LiHe₃⁸⁺ as an irregular planar cluster: a lower bound from the local energy, built term by term

An electron moves around these fixed nuclei, with positions (x, y, z) in bohr:
  1: charge 3 at (0, −0.3, 0)
  2: charge 2 at (1.5, 0.1, 0)
  3: charge 2 at (−0.1, 1, 0)
  4: charge 2 at (−1.4, 0, 0)
E is the ground-state energy. In atomic units, without the constant repulsion between the nuclei, H = −∇²/2 + V, where V is the sum over the nuclei of −(charge)/(distance from the nucleus). Write Δ for ∇².
A variational calculation with many Gaussians gives E ≈ −8.82 (computed). The task is to prove a lower bound without a basis set.

Terms that are alike share a coefficient, and are written as sums:
  Σ_A is over nucleus 1
  Σ_B is over nucleus 2
  Σ_C is over nucleus 3
  Σ_D is over nucleus 4
  Σ_K is over the pair (1, 3), 1.3 apart
  Σ_L is over the pair (1, 4), 1.4 apart
  Σ_N is over the pair (3, 4), 1.6 apart
  Σ_O is over the pair (2, 3), 1.8 apart
  Σ_T is over the triple (1, 3, 4)
Inside a sum, a, b and d are the electron's distances from the first, second and third nucleus. So |∇a| = 1 and Δa = 2/a, and c = ∇a·∇b is the cosine of the angle between the directions to the two nuclei. Also r² = x² + y² + z².

The local energy of φ = exp(−S) is
  W = Hφ/φ = V + ΔS/2 − |∇S|²/2.
For any state ψ, integration by parts gives ⟨ψ|H − W|ψ⟩ = ∫|∇ψ − ψ∇φ/φ|²/2 ≥ 0, so E ≥ inf W (Barta's inequality). Here S must be finite inside the region. It may have cusps, but no kink across a surface, which would add a delta function to W. W is concave in the coefficients of S, so optimizing them is a convex problem with one constraint for each configuration, and only a few constraints are active. Adding a multiple of f to S changes W at the rate Δf/2 − ∇S·∇f. It can raise the best bound by at most its coefficient times the sum of these rates, weighted by the active constraints' Lagrange multipliers. Limits are for ε → 0⁺. Where W diverges, the constraint is that its leading coefficient is not negative, and the rates are those of that coefficient. The rates use the printed coefficients. Multipliers and optimized values are only computed. The multipliers add up to 1, apart from those where W diverges, and negligible ones are left out. “Proved” means that W ≥ the bound was verified for all configurations by interval arithmetic on boxes, with 1/r as a coordinate far away, and with each pole bounded through its coefficient. Proved bounds are rounded down, and the gaps and their percentages come from the bounds and E as printed.

Start with S = α Σ_A(a) + β Σ_B(a) + γ Σ_C(a) + δ Σ_D(a), a product of orbitals on all the nuclei. W's poles at the nuclei must not be negative, so α ≥ 3, β ≥ 2, γ ≥ 2 and δ ≥ 2. But far away all the ∇a are parallel, so |∇S|² tends to at least 81, and the best bound is only −81/2. S needs each cusp only near its own nucleus.

Each new term comes from a scan of simple ones, with additive constants sized from the variational calculation. Every candidate in turn is added, with all the coefficients roughly optimized, and one is picked by how close its bound comes to the computed E, with a penalty for a long formula. The other candidates shown are sampled afterwards, favouring those that gain, but leaving out any that beat it or nearly tie. Pairs of the candidates shown are tried too, though some may be skipped. A pair is kept only if it looks clearly better than those tried that include the term picked and have no tiny coefficient. The search also tries dropping a term that it added earlier, or changing any additive constant in it. These tries are reported only when they are adopted.

Round 1. About 420 candidates are tried for a term ηf, including these:
  f = ln(10 Σ_A(exp(−1.5a)) + Σ_B(exp(−1.5a)) + Σ_C(exp(−1.5a)) + Σ_D(exp(−1.5a))).
  f = xy/(0.05 + r²), Δf = 8r²xy/(0.05 + r²)³ − 14xy/(0.05 + r²)².
  f = Σ_K(1/(a² + b²)), Δf = Σ_K(−12/(a² + b²)² + 8a²/(a² + b²)³ + 8b²/(a² + b²)³ + 16abc/(a² + b²)³).
  f = ln(0.03 Σ_A(exp(−1.5a)) + Σ_B(exp(−1.5a)) + Σ_C(exp(−1.5a)) + Σ_D(exp(−1.5a))).
With all the coefficients optimized again:
  f | best η | bound
  ln(10 Σ_A(exp(−1.5a)) + Σ_B(exp(−1.5a)) + Σ_C(exp(−1.5a)) + Σ_D(exp(−1.5a))) | −3.9 | −9.02
  xy/(0.05 + r²) | no gain (meaning under about 1% of what is left to gain)
  Σ_K(1/(a² + b²)) | no gain
  ln(0.03 Σ_A(exp(−1.5a)) + Σ_B(exp(−1.5a)) + Σ_C(exp(−1.5a)) + Σ_D(exp(−1.5a))) | −2.4 | −10.46
Keep ln(10 Σ_A(exp(−1.5a)) + Σ_B(exp(−1.5a)) + Σ_C(exp(−1.5a)) + Σ_D(exp(−1.5a))), so that S = α Σ_A(a) + β Σ_B(a) + γ Σ_C(a) + δ Σ_D(a) + η ln(10 Σ_A(exp(−1.5a)) + Σ_B(exp(−1.5a)) + Σ_C(exp(−1.5a)) + Σ_D(exp(−1.5a))).
With η = −4, δ = 0.01, γ = 0.11, β = 0 and α = −2.7, E ≥ −9.027 is proved, which leaves a gap of 0.21 to the computed E.
At the optimum, the active constraints are:
  (1) (0.136, −0.52, 0), 0.26 from nucleus 1: multiplier 0.46
  (2) (−0.34, 0.1, 0.25), 0.58 from nucleus 1: multiplier 0.41
  (3) (−0.05, 0.77, 0.17), 0.29 from nucleus 3: multiplier 0.13

Round 2. About 420 candidates are tried for a term ζf, including these:
  f = ln(Σ_A(exp(−2.5a)) + Σ_B(exp(−2.5a)) + 0.03 Σ_C(exp(−2.5a)) + Σ_D(exp(−2.5a))).
  f = Σ_K(a/(1 + b)), Δf = Σ_K(2/(a(1 + b)) − 2a/(b(1 + b)²) − 2c/(1 + b)² + 2a/(1 + b)³).
  f = Σ_O(ln(a + b)), Δf = Σ_O(2/(a(a + b)) + 2/(b(a + b)) − 2(1 + c)/(a + b)²).
  f = Σ_K(a/(0.1 + b)), Δf = Σ_K(2/(a(0.1 + b)) − 2a/(b(0.1 + b)²) − 2c/(0.1 + b)² + 2a/(0.1 + b)³).
  f = Σ_A(ln(1 + a)), Δf = Σ_A(2/(a(1 + a)) − 1/(1 + a)²).
  f = Σ_O(ln(a² + b²)), Δf = Σ_O(12/(a² + b²) − 4a²/(a² + b²)² − 4b²/(a² + b²)² − 8abc/(a² + b²)²).
With all the coefficients optimized again:
  f | rates at (1), (2), (3) | weighted sum | best ζ | bound
  ln(Σ_A(exp(−2.5a)) + Σ_B(exp(−2.5a)) + 0.03 Σ_C(exp(−2.5a)) + Σ_D(exp(−2.5a))) | −0.97, 2.0, 0.32 | 0.42 | 0.10 | −8.991
  Σ_K(a/(1 + b)) | 0.20, −0.45, −0.90 | −0.21 | −0.64 | −8.924
  Σ_O(ln(a + b)) | −0.613, 0.0453, 1.66 | −0.048 | no gain
  Σ_K(a/(0.1 + b)) | 0.30, −0.74, 1.3 | 0.0036 | no gain
  Σ_A(ln(1 + a)) | 0.15, −0.67, 0.011 | −0.20 | −0.36 | −8.974
  Σ_O(ln(a² + b²)) | −1.1, −0.30, 1.3 | −0.46 | −0.012 | −9.014
Keep Σ_K(a/(1 + b)), so that S = α Σ_A(a) + β Σ_B(a) + γ Σ_C(a) + δ Σ_D(a) + η ln(10 Σ_A(exp(−1.5a)) + Σ_B(exp(−1.5a)) + Σ_C(exp(−1.5a)) + Σ_D(exp(−1.5a))) + ζ Σ_K(a/(1 + b)).
With ζ = −0.6, η = −3.2, δ = 0.05, γ = 0.09, β = 0.038 and α = −1.35, E ≥ −8.93 is proved, which leaves a gap of 0.11.
At the optimum, the active constraints are:
  (1) (−0.37, 0.02, 0), 0.49 from nucleus 1: multiplier 0.31
  (2) (0.08, −0.49, 0), 0.21 from nucleus 1: multiplier 0.3
  (3) (0.19, −0.06, 0.2), 0.37 from nucleus 1: multiplier 0.21
  (4) (−0.08, 1.16, 0.5), 0.53 from nucleus 3: multiplier 0.18

Round 3. About 420 candidates are tried for a term κf, including these:
  f = ln(Σ_A(exp(−6a)) + 30 Σ_B(exp(−6a)) + Σ_C(exp(−6a)) + Σ_D(exp(−6a))).
  f = Σ_K((a − b)²/(a + b)²), Δf = Σ_K(4(a − b)/(a(a + b)²) − 4(a − b)/(b(a + b)²) + 4(1 − c)/(a + b)² − 4(a − b)²/(a(a + b)³) − 4(a − b)²/(b(a + b)³) + 12(1 + c)(a − b)²/(a + b)⁴).
  f = Σ_O(ab/(0.1 + a + b)), Δf = Σ_O(2a/(b(0.1 + a + b)) + 2b/(a(0.1 + a + b)) + 2c/(0.1 + a + b) − 2a(2 + c)/(0.1 + a + b)² − 2b(2 + c)/(0.1 + a + b)² + 4ab(1 + c)/(0.1 + a + b)³).
  f = Σ_T(abd/(a + b + d)³).
With all the coefficients optimized again:
  f | rates at (1), (2), (3), (4) | weighted sum | best κ | bound
  ln(Σ_A(exp(−6a)) + 30 Σ_B(exp(−6a)) + Σ_C(exp(−6a)) + Σ_D(exp(−6a))) | 5.2, −9.1, 3.3, 5.9 | 0.64 | no gain
  Σ_K((a − b)²/(a + b)²) | 2.2, −0.67, 2.3, 0.91 | 1.1 | 0.016 | −8.910
  Σ_O(ab/(0.1 + a + b)) | 0.44, −0.61, 0.74, −0.83 | −0.041 | no gain
  Σ_T(abd/(a + b + d)³) | −0.12, 0.031, −0.048, −0.039 | −0.045 | −0.69 | −8.903
Keep Σ_T(abd/(a + b + d)³), so that S = α Σ_A(a) + β Σ_B(a) + γ Σ_C(a) + δ Σ_D(a) + η ln(10 Σ_A(exp(−1.5a)) + Σ_B(exp(−1.5a)) + Σ_C(exp(−1.5a)) + Σ_D(exp(−1.5a))) + ζ Σ_K(a/(1 + b)) + κ Σ_T(abd/(a + b + d)³).
With κ = −0.7, ζ = −0.6, η = −3.33, δ = 0.026, γ = 0.1, β = 0.02 and α = −1.498, E ≥ −8.905 is proved, which leaves a gap of 0.085.
At the optimum, the active constraints are:
  (1) (0.27, −0.04, 0.27), 0.46 from nucleus 1: multiplier 0.34
  (2) (−0.41, −0.09, 0.32), 0.56 from nucleus 1: multiplier 0.33
  (3) (−0.08, 1.08, 0.52), 0.53 from nucleus 3: multiplier 0.17
  (4) (0.01, −0.48, 0), 0.18 from nucleus 1: multiplier 0.16
  (5) (ε, −0.3, 0), on nucleus 1: εW → α − 1.45η + 0.434ζ + 0.0912κ − 3 (to three digits), multiplier 0.45

Round 4. Try other constants in the term Σ_K(a/(1 + b)), written as Σ_K(a/(k + b)):
  k = 0.2: −8.990
  k = 0.5: −8.946
  k = 3: −8.887
  k = 5: −8.892
Keep k = 3, so that S = α Σ_A(a) + β Σ_B(a) + γ Σ_C(a) + δ Σ_D(a) + η ln(10 Σ_A(exp(−1.5a)) + Σ_B(exp(−1.5a)) + Σ_C(exp(−1.5a)) + Σ_D(exp(−1.5a))) + ζ Σ_K(a/(3 + b)) + κ Σ_T(abd/(a + b + d)³).
With κ = −0.7, ζ = −2.3, η = −3.32, δ = 0.04, γ = 0.093, β = 0.034 and α = −1.21, E ≥ −8.889 is proved, which leaves a gap of 0.069.
At the optimum, the active constraints are:
  (1) (0.04, −0.23, 0.39), 0.40 from nucleus 1: multiplier 0.82
  (2) (−0.29, −0.21, 0.39), 0.49 from nucleus 1: multiplier 0.08
  (3) (−1.36, −0.25, 0), 0.25 from nucleus 4: multiplier 0.08
  (4) (−0.08, 0.77, 0), 0.23 from nucleus 3: multiplier 0.02
  (5) (ε, −0.3, 0), on nucleus 1: εW → α − 1.45η + 0.232ζ + 0.0912κ − 3 (to three digits), multiplier 0.51

Round 5. About 420 candidates are tried for a term νf, including these:
  f = √(0.5 + r²), Δf = 3/√(0.5 + r²) − r²/((0.5 + r²)√(0.5 + r²)).
  f = Σ_N((a − b)⁴), Δf = Σ_N(8(a − b)³/a − 8(a − b)³/b + 24(1 − c)(a − b)²).
  f = Σ_C(ln(1 + a)), Δf = Σ_C(2/(a(1 + a)) − 1/(1 + a)²).
  f = Σ_L(ln(0.5 + (a − b)²)), Δf = Σ_L(4(a − b)/(a(0.5 + (a − b)²)) − 4(a − b)/(b(0.5 + (a − b)²)) + 4(1 − c)/(0.5 + (a − b)²) + 8(a − b)²(c − 1)/(0.5 + (a − b)²)²).
  f = ln(10 Σ_A(exp(−4a)) + Σ_B(exp(−4a)) + Σ_C(exp(−4a)) + Σ_D(exp(−4a))).
With all the coefficients optimized again:
  f | rates at (1), (2), (3), (4), (5) | weighted sum | best ν | bound
  √(0.5 + r²) | 0.26, −0.064, −0.93, 1.0, 0 | 0.15 | 0.10 | −8.879
  Σ_N((a − b)⁴) | 0.35, 0.081, −47, −6.2, 0 | −3.6 | −0.0066 | −8.871
  Σ_C(ln(1 + a)) | −0.079, −0.11, −0.73, 3.3, 0 | −0.066 | −0.067 | −8.884
  Σ_L(ln(0.5 + (a − b)²)) | −0.21, 3.5, −4.5, 0.36, −1.1 | −0.81 | −0.011 | −8.882
  ln(10 Σ_A(exp(−4a)) + Σ_B(exp(−4a)) + Σ_C(exp(−4a)) + Σ_D(exp(−4a))) | 2.0, 3.6, −6.2, −8.0, −4.0 | −0.77 | −0.044 | −8.868
Keep ln(10 Σ_A(exp(−4a)) + Σ_B(exp(−4a)) + Σ_C(exp(−4a)) + Σ_D(exp(−4a))), so that S = α Σ_A(a) + β Σ_B(a) + γ Σ_C(a) + δ Σ_D(a) + η ln(10 Σ_A(exp(−1.5a)) + Σ_B(exp(−1.5a)) + Σ_C(exp(−1.5a)) + Σ_D(exp(−1.5a))) + ζ Σ_K(a/(3 + b)) + κ Σ_T(abd/(a + b + d)³) + ν ln(10 Σ_A(exp(−4a)) + Σ_B(exp(−4a)) + Σ_C(exp(−4a)) + Σ_D(exp(−4a))).
With ν = −0.04, κ = −0.5, ζ = −2.74, η = −3, δ = 0.065, γ = 0.086, β = 0.055 and α = −0.823, E ≥ −8.87 is proved, which leaves a gap of 0.050.

So far, S = −0.823 Σ_A(a) + 0.055 Σ_B(a) + 0.086 Σ_C(a) + 0.065 Σ_D(a) − 3 ln(10 Σ_A(exp(−1.5a)) + Σ_B(exp(−1.5a)) + Σ_C(exp(−1.5a)) + Σ_D(exp(−1.5a))) − 2.74 Σ_K(a/(3 + b)) − 0.5 Σ_T(abd/(a + b + d)³) − 0.04 ln(10 Σ_A(exp(−4a)) + Σ_B(exp(−4a)) + Σ_C(exp(−4a)) + Σ_D(exp(−4a)))
gives E ≥ −8.87. The gap is 0.57% of the binding energy, −E.

The search went further. Those steps are left out, as each gained little or was not proved, but they did lead to a better bound. The best one proved is E ≥ −8.864, which leaves a gap of 0.044, and comes from
  S = −0.714 Σ_A(a) + 0.046 Σ_B(a) + 0.091 Σ_C(a) + 0.05 Σ_D(a) − 2.92 ln(10 Σ_A(exp(−1.5a)) + Σ_B(exp(−1.5a)) + Σ_C(exp(−1.5a)) + Σ_D(exp(−1.5a))) − 2.94 Σ_K(a/(3 + b)) − 0.67 Σ_T(abd/(a + b + d)³) − 0.044 ln(10 Σ_A(exp(−4a)) + Σ_B(exp(−4a)) + Σ_C(exp(−4a)) + Σ_D(exp(−4a))) + 0.09 Σ_L(ab/(1 + a + b)).